Lattice gas on the Shastry–Sutherland lattice, with V₁, V₂, V₃ and W

The infinite Shastry–Sutherland lattice has sites (1,−2), (−2,−1), (2,1), (−1,2), repeated with periods (6,0) and (0,6), with metric R² = x² + y². Each site has an occupation n = 0 or 1, and H = Σ V nᵢnⱼ + Σ W nᵢnⱼnₖ, counting each pair once, with couplings labelled by symmetry class. W acts on every image of the right triangle (1,−2), (2,1), (−1,2) (2 per site).

class | R² | example | pairs per site
1 | 8 | (4,−1) to (2,1) | 1/2
2 | 10 | (2,1) to (−1,2) | 2
3 | 20 | (−2,−1) to (2,1) | 1

Bound the least energy per site E₀ at each density θ from 0 to 1, for (V₁, V₂, V₃, W) = (−10, 1, 3, 1), (12, 10, 7, 1), (8, 3, 2, −1), (12, 5, −4, 2) and (5, 2, 1, −1).

With spatial averages θ = ⟨n⟩, P = ⟨nᵢnⱼ⟩ and T = ⟨nᵢnⱼnₖ⟩, the energy per site is E = (1/2)V₁P₁ + 2V₂P₂ + V₃P₃ + 2WT. An inequality that holds in every state of a small cluster can be averaged over all the cluster's symmetry images. That makes it a linear constraint on these moments in any configuration, periodic or not. Below, a, b, c, … are the values on a cluster's sites, in order, and brackets give the classes of their pairs. Coexisting domains of two structures attain the chord between their points (θ, E). Kanamori's method proves a chord to be E₀ by writing E minus the chord as a sum of nonnegative terms.

For (−10, 1, 3, 1), E = −5P₁ + 2P₂ + 3P₃ + 2T. A search of periodic cells suggests these structures, with moments (θ, P₁, P₂, P₃, T):
I: the empty lattice; (0, 0, 0, 0, 0); E = 0
II: particles only where x + y ≡ 1, 5 mod 12 (8-site cell); (1/4, 1/4, 0, 0, 0); E = −5/4
III: particles only where x + y ≡ 1 mod 4 (8-site cell); (1/2, 1/2, 1/4, 0, 0); E = −2
IV: vacancies only where x + y ≡ 1, 5 mod 12 (8-site cell); (3/4, 3/4, 1/2, 1/2, 1/4); E = −3/4
V: the full lattice; (1, 1, 1, 1, 1); E = 2

On the pair a (4,−1), b (2,1) [in class 1], L₁ = ⟨b(1−a)⟩ = θ − P₁ ≥ 0.
Chord I–II is exact, as E + 5θ = 5L₁ + 2P₂ + 3P₃ + 2T ≥ 0.
On the square a (1,−2), b (−2,−1), c (2,1), d (−1,2) [ab, ac, bd, cd in class 2; ad, bc in 3], the integer N = a+b+c+d has ⟨N⟩ = 4θ and ⟨N²⟩ = 4θ + 8P₂ + 4P₃, so (N−1)(N−2) ≥ 0 gives L₂ = 1 − 4θ + 4P₂ + 2P₃ ≥ 0.
Chord II–III is exact, as E − (−3θ − 1/2) = 5L₁ + (1/2)L₂ + 2P₃ + 2T ≥ 0.
On (1,−2), (2,1), (−1,2) [ab, bc in class 2; abc in T], L₃ = ⟨b(1−a)(1−c)⟩ = θ − 2P₂ + T ≥ 0.
On the sites of L₂, N = a+b+c+d has ⟨N⟩ = 4θ and ⟨N²⟩ = 4θ + 8P₂ + 4P₃, so (N−2)(N−3) ≥ 0 gives L₄ = 3 − 8θ + 4P₂ + 2P₃ ≥ 0.
Chord III–IV is exact, as E − (5θ − 9/2) = 5L₁ + 2L₃ + (3/2)L₄ ≥ 0.
On (−2,−1), (2,1) [in class 3], L₅ = ⟨(1−a)(1−b)⟩ = 1 − 2θ + P₃ ≥ 0.
On (2,1), (−1,2) [in class 2], L₆ = ⟨(1−a)(1−b)⟩ = 1 − 2θ + P₂ ≥ 0.
Chord IV–V is exact, as E − (11θ − 9) = 5L₁ + 2L₃ + 3L₅ + 6L₆ ≥ 0.

So at chemical potential μ the ground state has θ = 1/4 for −5 < μ < −3, θ = 1/2 for −3 < μ < 5 and θ = 3/4 for 5 < μ < 11. A linear program at fixed θ also bounds E₀, starting from the range that the one-site moment leaves each term alone (Fréchet's inequalities). The table gives its bound at the θ of II, III and IV as larger clusters are admitted, and the worst gap there, relative to the 9/4 by which III beats a random arrangement with the same θ, which has E = 1/4.

θ | 1/4 | 1/2 | 3/4 | gap
each term alone (Fréchet) | −5/4 | −5/2 | −3/4 | 22%
plus L on ≤ 3 sites | −5/4 | −5/2 | −3/4 | 22%
plus L on ≤ 4 sites | −5/4 | −2 | −3/4 | 0

For (12, 10, 7, 1), E = 6P₁ + 20P₂ + 7P₃ + 2T. The candidates are:
I: θ = 0, E = 0
VI: particles only where x − y ≡ 1 mod 3 (4-site cell); (1/4, 0, 0, 0, 0); E = 0
VII: particles only where y ≡ 1, 5 mod 9 (12-site cell); (1/3, 0, 0, 1/6, 0); E = 7/6
VIII: particles only where x ≡ 1 mod 3 (4-site cell); (1/2, 0, 1/4, 0, 0); E = 5
IX: vacancies only where y ≡ 1, 5 mod 9 (12-site cell); (2/3, 1/3, 1/3, 1/2, 1/6); E = 25/2
X: vacancies only where x + y ≡ 1 mod 3 (4-site cell); (3/4, 1/2, 1/2, 1/2, 1/4); E = 17
V: θ = 1, E = 35

Chord I–VI is exact, as E = 6P₁ + 20P₂ + 7P₃ + 2T ≥ 0.
Chord VI–VII is exact, as E − (14θ − 7/2) = (7/2)L₂ + 6P₁ + 6P₂ + 2T ≥ 0.
On (2,1), (−1,2), (1,4) [bc in 1; ab, ac in 2], (a+b+c−1)(a+b+c−2) ≥ 0 gives L₇ = 1 − 3θ + P₁ + 2P₂ ≥ 0.
Chord VII–VIII is exact, as E − (23θ − 13/2) = (7/2)L₂ + 3L₇ + 3P₁ + 2T ≥ 0.
On the sites of L₁, L₈ = ⟨(1−a)(1−b)⟩ = 1 − 2θ + P₁ ≥ 0.
On the square a (1,−2), b (−2,−1), c (2,1), d (−1,2), add these lines, whose means follow the arrows:
  a + b + c + d → 4θ
  −2(ab + ac + bd + cd) → −8P₂
  −2(ad + bc) → −4P₃
  3(abc + abd + acd + bcd) → 12T
Over 2⁴ states the least sum is 0, so L₉ = θ − 2P₂ − P₃ + 3T ≥ 0.
Chord VIII–IX is exact, as E − (45θ − 35/2) = (23/6)L₄ + 3L₇ + 3L₈ + (2/3)L₉ ≥ 0.
Chord IX–X is exact, as E − (54θ − 47/2) = (23/6)L₄ + 6L₆ + 6L₈ + (2/3)L₉ ≥ 0.
Chord X–V is exact, as E − (72θ − 37) = 2L₃ + 7L₅ + 24L₆ + 6L₈ ≥ 0.
So θ = 1/4 for 0 < μ < 14, θ = 1/3 for 14 < μ < 23, θ = 1/2 for 23 < μ < 45, θ = 2/3 for 45 < μ < 54 and θ = 3/4 for 54 < μ < 72. At θ = 1/2 the linear program's bound, with Fréchet's inequalities always kept, drops from 5 to 7/2 without L₇. No other single L matters there.

For (8, 3, 2, −1), E = 4P₁ + 6P₂ + 2P₃ − 2T. The candidates are:
I: θ = 0, E = 0
VI: θ = 1/4, E = 0
VII: θ = 1/3, E = 1/3
VIII: θ = 1/2, E = 3/2
IX: θ = 2/3, E = 4
V: θ = 1, E = 10

On (1,−2), (2,1), (−1,2) [ac in class 3; abc in T], L₁₀ = ⟨ac(1−b)⟩ = P₃ − T ≥ 0.
Chord I–VI is exact, as E = 2L₁₀ + 4P₁ + 6P₂ ≥ 0.
On the sites of L₉, add:
  −4(a + b + c + d) → −16θ
  4(ab + ac + bd + cd) → 16P₂
  4(ad + bc) → 8P₃
  −3(abc + abd + acd + bcd) → −12T
Over 2⁴ states the least sum is −4, so L₁₁ = 1 − 4θ + 4P₂ + 2P₃ − 3T ≥ 0.
Chord VI–VII is exact, as E − (4θ − 1) = L₁₁ + 4P₁ + 2P₂ + T ≥ 0.
Chord VII–VIII is exact, as E − (7θ − 2) = L₇ + L₁₁ + 3P₁ + T ≥ 0.
On (1,−2), (2,1), (−1,2) [ab, bc in 2; ac in 3; abc in T], L₁₂ = ⟨(1−a)(1−b)(1−c)⟩ = 1 − 3θ + 2P₂ + P₃ − T ≥ 0.
Chord VIII–IX is exact, as E − (15θ − 6) = L₇ + 3L₈ + 2L₁₂ ≥ 0.
Chord IX–V is exact, as E − (18θ − 8) = 2L₆ + 4L₈ + 2L₁₂ ≥ 0.
So θ = 1/4 for 0 < μ < 4, θ = 1/3 for 4 < μ < 7, θ = 1/2 for 7 < μ < 15 and θ = 2/3 for 15 < μ < 18. At θ = 1/2 the linear program's bound drops from 3/2 to 1 without L₇. No other single L matters there.

For (12, 5, −4, 2), E = 6P₁ + 10P₂ − 4P₃ + 4T. The candidates are:
I: θ = 0, E = 0
XI: particles only where x − y ≡ 1, 11 mod 12 (8-site cell); (1/4, 0, 0, 1/4, 0); E = −1
VII: θ = 1/3, E = −2/3
XII: particles only where x ≡ 1 mod 2 (4-site cell); (1/2, 1/2, 0, 1/2, 0); E = 1
IX: θ = 2/3, E = 4
V: θ = 1, E = 16

On (1,−2), (2,1), (−1,2) [ab in 2; ac in 3; abc in T], L₁₃ = ⟨a(1−b)(1−c)⟩ = θ − P₂ − P₃ + T ≥ 0.
Chord I–XI is exact, as E + 4θ = 4L₁₃ + 6P₁ + 14P₂ ≥ 0.
On a (1,−2), b (4,−1), c (2,1), d (−1,2), e (1,4), add:
  d − (b + c + e) → −2θ
  bc + de → 2P₁
  2ab + ce → 3P₂
  −2ad → −2P₃
  be − bd → 0, in a further class 5, with R² = 34
  acd → T
Over 2⁵ states the least sum is −1, so L₁₄ = 1 − 2θ + 2P₁ + 3P₂ − 2P₃ + T ≥ 0.
Chord XI–VII is exact, as E − (4θ − 2) = 2L₁₄ + 2P₁ + 4P₂ + 2T ≥ 0.
Chord VII–XII is exact, as E − (10θ − 4) = 2L₇ + 2L₁₄ + 2T ≥ 0.
Chord XII–IX is exact, as E − (18θ − 8) = 2L₆ + 6L₇ + 4L₁₃ ≥ 0.
Chord IX–V is exact, as E − (36θ − 20) = 14L₆ + 6L₈ + 4L₁₃ ≥ 0.
So θ = 1/4 for −4 < μ < 4, θ = 1/3 for 4 < μ < 10, θ = 1/2 for 10 < μ < 18 and θ = 2/3 for 18 < μ < 36. At θ = 2/3 the linear program's bound drops from 4 to 32/9 without L₁₃. No other single L matters there.

For (5, 2, 1, −1), E = (5/2)P₁ + 4P₂ + P₃ − 2T. The candidates are:
I: θ = 0, E = 0
VI: θ = 1/4, E = 0
VII: θ = 1/3, E = 1/6
XIII: particles only at (1,−8), (4,−7), (1,−2), (−2,−1), (−10,1), (2,1), (−7,2), (−1,2), with periods (6,6), (12,−12) (16-site cell); (1/2, 0, 1/4, 3/8, 1/4); E = 7/8
XIV: vacancies only where 2x − y ≡ 0, 1, 3, 4 mod 10 (20-site cell); (3/5, 1/5, 3/10, 2/5, 1/5); E = 17/10
XV: vacancies only where x − y ≡ 1, 11 mod 12 (8-site cell); (3/4, 1/2, 1/2, 3/4, 1/2); E = 3
V: θ = 1, E = 11/2

On (1,−2), (2,1), (−1,2) [ab in class 2; abc in T], L₁₅ = ⟨ab(1−c)⟩ = P₂ − T ≥ 0.
Chord I–VI is exact, as E = L₁₀ + L₁₅ + (5/2)P₁ + 3P₂ ≥ 0.
Chord VI–VII is exact, as E − (2θ − 1/2) = (1/2)L₂ + 2L₁₅ + (5/2)P₁ ≥ 0.
Chord VII–XIII is exact, as E − ((17/4)θ − 5/4) = (3/4)L₇ + (1/2)L₁₁ + (1/2)L₁₅ + (7/4)P₁ ≥ 0.
On the sites of L₁₄, add:
  −2(a + e) − 3(b + c) → −10θ
  2bc + de → 3P₁
  2(ab + ac) + cd + ce → 6P₂
  be − bd → 0, in class 5
  −2acd → −2T
Over 2⁵ states the least sum is −4, so L₁₆ = 4 − 10θ + 3P₁ + 6P₂ − 2T ≥ 0.
Chord XIII–XIV is exact, as E − ((33/4)θ − 13/4) = (1/4)L₇ + (3/2)L₈ + (1/2)L₁₁ + (1/4)L₁₆ ≥ 0.
Chord XIV–XV is exact, as E − ((26/3)θ − 7/2) = (3/2)L₈ + (1/3)L₁₁ + (1/3)L₁₂ + (1/3)L₁₆ ≥ 0.
Chord XV–V is exact, as E − (10θ − 9/2) = (3/2)L₆ + (5/2)L₈ + (1/2)L₁₁ + (1/2)L₁₅ ≥ 0.
So θ = 1/4 for 0 < μ < 2, θ = 1/3 for 2 < μ < 17/4, θ = 1/2 for 17/4 < μ < 33/4, θ = 3/5 for 33/4 < μ < 26/3 and θ = 3/4 for 26/3 < μ < 10. At θ = 1/2 the linear program's bound drops from 7/8 to 5/6 without L₇ and 3/4 without L₁₁. No other single L matters there.

The searches whose results were kept took 0.2 s, with candidate clusters and inequalities already listed.